Lower bounds from spin-reflection positivity for a Möbius ladder with 3 rungs in the attractive Hubbard model

The six sites have one orbital each, and the nine bonds are 1–2–3–4–5–6, 1–4, 1–6, 2–5 and 3–6. The Hamiltonian is H = −t Σ hᵢⱼ + U Σ nᵢ↑nᵢ↓, where hᵢⱼ = Σσ (c†ᵢσ cⱼσ + h.c.) hops along a bond. Here t = 1 and U = −6, so energies are in units of t.

E(N) is the lowest energy of this finite lattice model with N electrons. We certify E(4) and its even neighbours.

Bounds are rounded outwards (lower ones down, upper ones up), unless marked ≈. Differences and percentages come from the printed numbers.

Every multiplet of 4 electrons has a state with two of each spin. Its amplitudes form a 15×15 matrix W, indexed by the up and down occupations a and b. H acts as L(W) = TW + WT + D∘W, where T is the one-body operator for two spinless fermions, ∘ multiplies entries and D(a, b) = −6a·b. So D is minus a Gram matrix.

Replacing a Hermitian W by |W| can't raise that term and changes no other, so some lowest state has W₀ ⪰ 0 (Lieb). If W ≻ 0 and L(W) ⪰ eW, then E(4) tr(W₀W) = tr(W₀L(W)) ≥ e tr(W₀W). This matrix form of Barta's bound needs only 15×15 factorizations for 225 amplitudes. The one-electron levels are ±3 and 0 (four times). W = 1 has L(W) = 2T − 12, so the lowest two give e ≈ 2×(−3.000) − 12 = −18.000. The best determinant found gives −13.94880 and a converged Lanczos vector −14.74456. Errors below are measured from the latter, as shares of the correlation energy between the two, 0.79576.

The matrix exp(−βT) is a number-projected BCS state, and multiplying its entries by exp(−gD), a Gutzwiller factor, keeps it positive. With tr W² = 1 and δ = 10⁻⁷ added to the diagonal, the largest e and the Rayleigh quotient bracket E(4) (a dash is below −100):

β | g = 0 | g = 0.05 | g = 0.1 | g = 0.2 | g = 0.3
0.15 | [−16.0, −14.08] | [−16.4, −13.7] | [−16.8, −13.3] | [−17.3, −12.7] | [−17.6, −12.4]
0.3 | [−17.2, −14.656] | [−15.38, −14.51] | [−15.9, −14.17] | [−16.7, −13.4] | [−17.3, −12.8]
0.4 | [−26, −14.56] | [−15.18, −14.686] | [−15.45, −14.47] | [−16.4, −13.7] | [−17.1, −13.0]
0.7 | [–, −13.85] | [−21.3, −14.54] | [−15.55, −14.727] | [−15.9, −14.19] | [−16.7, −13.4]
1.5 | [–, −13.0] | [−28, −14.11] | [−18.8, −14.62] | [−15.52, −14.43] | [−16.5, −13.6]
3 | [–, −13.0] | [−30, −14.05] | [−19.3, −14.59] | [−15.49, −14.44] | [−16.5, −13.6]

The best lower bound here, at β = 0.4 and g = 0.05, errs by 55%, and the best upper bound, at β = 0.7 and g = 0.1, by 2.2%. Lanczos vectors grown from W = 1 needn't be positive, so δ is tuned for their lower bounds.

steps | least eigenvalue of W | δ | E(4) ≥ | error | E(4) ≤ | error
4 | 0.08 | 0.03 | −15.07 | 41% | −14.723 | 2.7%

After 5 Lanczos steps, W's eigenvalues begin 0.451, 0.451, 0.451, 0.451 and 0.181. With δ = 10⁻⁷ it proves −14.74457 ≤ E(4) ≤ −14.74456, in <0.01 s. Other sectors go the same way.

N | size of W | free electrons | E(N) ≥ | E(N) ≤ | E(N) − E(N − 2)
2 | 6 | −6.000 | −8.2480 | −8.2479 | –
4 | 15 | −6.000 | −14.7446 | −14.7445 | [−6.4967, −6.4965]
6 | 20 | −6.000 | −20.9470 | −20.9469 | [−6.2025, −6.2023]
8 | 15 | −6.000 | −26.7446 | −26.7445 | [−5.7977, −5.7975]

So at N = 4 the next pair costs 0.2940 to 0.2944 more than the last, against 0.000 for free electrons.